Bounds on the lowest ²Σ⁺ and ⁴Π levels of three electrons on charges 5/2 and 3/2 at R = 2.5 bohr

Three electrons move in the continuum around fixed point charges: X(1) and X(2) are a distance R apart, where R = 2.5. In atomic units Ĥ = h₁ + h₂ + h₃ + 1/r₁₂ + 1/r₁₃ + 1/r₂₃, with h = −∇²/2 − (5/2)/r_X(1) − (3/2)/r_X(2). Energies omit the Coulomb energy among the centres, (15/4)/2.5 = 1.5. The point group is C∞v, of whose rotations about the z axis only multiples of 45° are used to sort the states. In each of the sectors ²Σ⁺ (totally symmetric) and ⁴Π (transforming like x), the levels are E₀ ≤ E₁ ≤ …, with each multiplet counted once. Enclose E₀.

Bounds are rounded outwards (lower ones and ρ down, upper ones up). Percentage gaps come from the printed numbers.

The simplest bound unites the centres. With the hydrogen-like g_A = −∇²/2 − 4/r_A, h = (5/8)g_X(1) + (3/8)g_X(2), so dropping the repulsion and filling each g's shells gives at least −18 for doublets (1s² 2s) and −12 for quartets (1s 2s 2p). The states of h below −0.395 are counted by the eigenvalues above 1 of its Birman–Schwinger kernel. Expanding that in 1300 Sturmians, with a bound on the rest, shows that eigenvalue number 30 is at most 0.98, so there are only 29: 9×σ + 6×π + 3×δ + φ. Gaussian orbitals |i⟩ approximate those, and 3×σ + 2×π more allow for correlation. Bounds on their residuals prove h ≥ Σ eᵢ|i⟩⟨i| − 0.395(1 − P), where P projects on all 36. These are the main ones used below, with their radius about the centre of charge, their mean inverse distance from each kind of centre (which shows where they sit) and their e:

orbital | √⟨r²⟩ | ⟨1/r_X(1)⟩ | ⟨1/r_X(2)⟩ | e
1σ | 1.14 | 2.49 | 0.41 | −3.732
2σ | 1.73 | 0.48 | 1.47 | −2.149
1π | 2.06 | 0.64 | 0.42 | −1.345
3σ | 2.00 | 0.68 | 0.71 | −1.220
4σ | 2.7 | 0.66 | 0.29 | −1.190
2π | 2.9 | 0.41 | 0.47 | −0.905
5σ | 3.6 | 0.31 | 0.47 | −0.872
1δ | 3.4 | 0.35 | 0.31 | −0.751
3π | 4.4 | 0.32 | 0.25 | −0.680
4π | 4.5 | 0.27 | 0.28 | −0.528
1φ | 5.2 | 0.22 | 0.21 | −0.465

Without repulsion a configuration has its bare energy, the sum of its e. Bazley's projection restores part of the repulsion: by Cauchy–Schwarz, 1/r₁₂ is at least the operator that is (Q r₁₂ Q)⁻¹ on a set Q of orbital pairs and 0 elsewhere. One use of it is to split Ĥ into pairs, as half the sum of hᵢ + hⱼ + 2/rᵢⱼ. Each term is then above −5.053 (³Σ⁺) as a triplet and −5.176 (¹Σ⁺) as a singlet. That gives (3/4)(−5.053 − 5.176) ≥ −7.672 for doublets, which have on average 3/2 pairs of each kind, and (3/2)(−5.053) ≥ −7.580 for quartets, whose three pairs are all triplets. With the three projected repulsions kept together, a state with an electron outside P is only known to lie above the other two electrons' bound plus that electron's −0.395. That is a ceiling on the bounds, at −6.176 − 0.395 = −6.571 for doublets and −5.457 − 0.395 = −5.852 for quartets. With all pairs in Q, the sectors with the lowest bounds are:

sector | lowest configuration | bare | configurations | E₀ ≥
²Σ⁺ | (1σ)² 2σ | −3.732 − 3.732 − 2.149 = −9.613 | 1703 | −7.480
²Π | (1σ)² 1π | −3.732 − 3.732 − 1.345 = −8.809 | 2562 | −6.620
²Δ | (1σ)² 1δ | −3.732 − 3.732 − 0.751 = −8.215 | 1925 | ceiling
²Φ | (1σ)² 1φ | −3.732 − 3.732 − 0.465 = −7.929 | 1323 | ceiling
⁴Π | 1σ 2σ 1π | −3.732 − 2.149 − 1.345 = −7.226 | 1190 | −5.934
⁴Σ⁺ | 1σ 2σ 3σ | −3.732 − 2.149 − 1.220 = −7.101 | 700 | −5.925
⁴Δ | 1σ 2σ 1δ | −3.732 − 2.149 − 0.751 = −6.632 | 883 | ceiling
⁴Σ⁻ | 1σ (1π)² | −3.732 − 1.345 − 1.345 = −6.422 | 624 | ceiling
⁴Φ | 1σ 2σ 1φ | −3.732 − 2.149 − 0.465 = −6.346 | 595 | ceiling

The next bare energies in ²Σ⁺ are (1σ)² 3σ at −8.684, (1σ)² 4σ at −8.654 and (1σ)² 5σ at −8.336. The next bare energies in ⁴Π are 1σ 2σ 2π at −6.786, 1σ 2σ 3π at −6.561 and 1σ 2σ 4π at −6.409. With Q limited to pairs of the lowest orbitals (25 s in all), the ceiling and the first two levels' bounds are:

orbitals | ²Σ⁺ ceiling | E₀ ≥ | E₁ ≥ | ⁴Π ceiling | E₀ ≥ | E₁ ≥
2 | −6.717 | −7.656 | −7.543 | −5.874 | −6.825 | −6.385
4 | −6.714 | −7.653 | −7.540 | −5.874 | −6.385 | −6.160
5 | −6.703 | −7.629 | −7.499 | −5.866 | −6.377 | −6.152
8 | −6.684 | −7.611 | −7.162 | −5.863 | −6.149 | −5.997
13 | −6.681 | −7.603 | −6.897 | −5.860 | −5.994 | −5.967
18 | −6.674 | −7.594 | −6.766 | −5.858 | −5.965 | −5.954
29 | −6.672 | −7.591 | −6.679 | −5.858 | −5.950 | ceiling
31 | −6.619 | −7.535 | −6.625 | −5.854 | −5.946 | ceiling
36 | −6.571 | −7.480 | −6.575 | −5.852 | −5.934 | ceiling

For a normalized ψ of K symmetrized correlated Gaussians, λ = ⟨Ĥ⟩ is an upper bound and r = (Ĥ − λ)ψ is the residual. If λ < ρ ≤ E₁, then (Ĥ − E₀)(Ĥ − ρ) ≥ 0, which gives Temple's E₀ ≥ λ − ‖r‖²/(ρ − λ). Even with half its kinetic energy, h is certified to stay above −7.5. So with T the electrons' kinetic energy and any s > 0, Ĥ + c ≥ (T + s)/2 for c = 22.5 + s/2. Dividing the product by Ĥ + c discounts the residual's short wavelengths, and gives the weighted bound E₀ ≥ λ − μ(ρ + c)/(ρ − λ) for a certified μ ≥ 2⟨r|(T + s)⁻¹|r⟩. Both norms are rounded up far enough to cover the rounding of λ.

²Σ⁺ has ρ = −6.575, s = 5 and c = 25:

K | λ | ‖r‖² | μ | Temple's bound | weighted bound | seconds
4 | −7.248 | 13.6 | 0.165 | −27.5 | −11.766 | 0.2
8 | −7.318 | 10.4 | 0.0665 | −21.4 | −8.968 | 0.5
16 | −7.342 | 5.98 | 0.0207 | −15.14 | −7.840 | 1.1
32 | −7.350 | 3.48 | 0.00596 | −11.85 | −7.492 | 3.3
64 | −7.3530 | 1.92 | 0.00139 | −9.83 | −7.3860 | 9.5
128 | −7.35356 | 0.902 | 0.000248 | −8.52 | −7.35943 | 33
256 | −7.35365 | 0.485 | 4.51×10⁻⁵ | −7.977 | −7.35472 | 130

In the last row ρ − λ = 0.77865, so the weighted bound subtracts 4.51×10⁻⁵·18.425/0.77865 ≤ 0.00107.

⁴Π has ρ = −5.852, s = 5 and c = 25 (its Gaussians also reach ⁴Φ, which Bazley's bound puts above −5.852):

K | λ | ‖r‖² | μ | Temple's bound | weighted bound | seconds
4 | −5.808 | 9.34 | 0.115 | no bound | no bound | 0.4
8 | −5.873 | 6.62 | 0.0459 | −321.2 | −47.726 | 0.8
16 | −5.897 | 4.27 | 0.0211 | −100.8 | −14.876 | 2.4
32 | −5.908 | 3.09 | 0.00725 | −61.1 | −8.387 | 6.6
64 | −5.911 | 1.57 | 0.00190 | −32.6 | −6.528 | 18
128 | −5.912 | 0.706 | 0.000518 | −17.7 | −6.078 | 57
256 | −5.9129 | 0.528 | 0.000142 | −14.59 | −5.9576 | 210

In the last row ρ − λ = 0.0609, so the weighted bound subtracts 0.000142·19.148/0.0609 ≤ 0.0447.

Here are the lower bounds together. In brackets is each one's gap to the best upper bound, relative to the ionization energy (the ion's ground energy, from a separate trial function, less this level's upper bound: −6.066 + 7.353 = 1.287 for ²Σ⁺) and the mean electron repulsion (1.163 for ⁴Π).

method | ²Σ⁺ | ⁴Π
united centres | −18 (827%) | −12 (523%)
bare | −9.613 (176%) | −7.226 (113%)
pairs | −7.672 (25%) | −7.580 (143%)
Bazley, 36 orbitals | −7.480 (9.8%) | −5.934 (1.8%)
Temple | −7.977 (48%) | −14.59 (746%)
weighted | −7.35472 (0.083%) | −5.9576 (3.8%)
E₀ ∈ | [−7.35472, −7.35365] | [−5.934, −5.9129]

⁴Π − ²Σ⁺ is in [1.41965, 1.44182], and the first row whose bound on ⁴Π proves that order is "bare". Adding 1.5 for the centres puts ²Σ⁺ above −5.855, at least 0.055 above separated centres with two 1s electrons on a charge 5/2 and one 1s electron on a charge 3/2 (at most −(5/2 − 5/16)² − 9/8 ≤ −5.910, by a screened 1s² trial function). The lowest doublet is ²Σ⁺, as the same methods give ²Π ≥ −6.620 and at least −6.571 in every other sector. With only ⁴Σ⁺ ≥ −5.925 from Bazley's projection, this does not prove ⁴Π to be the lowest quartet. The last trial functions have these means, which are not bounds (Σ runs over the electrons or their pairs, and equivalent centres are averaged):

state | kinetic energy | r₁₂ | Σ1/rᵢⱼ | Σ1/r_X(1) | Σ1/r_X(2)
²Σ⁺ | 6.045 | 2.18 | 2.056 | 4.782 | 2.333
⁴Π | 4.689 | 3.01 | 1.163 | 3.357 | 2.249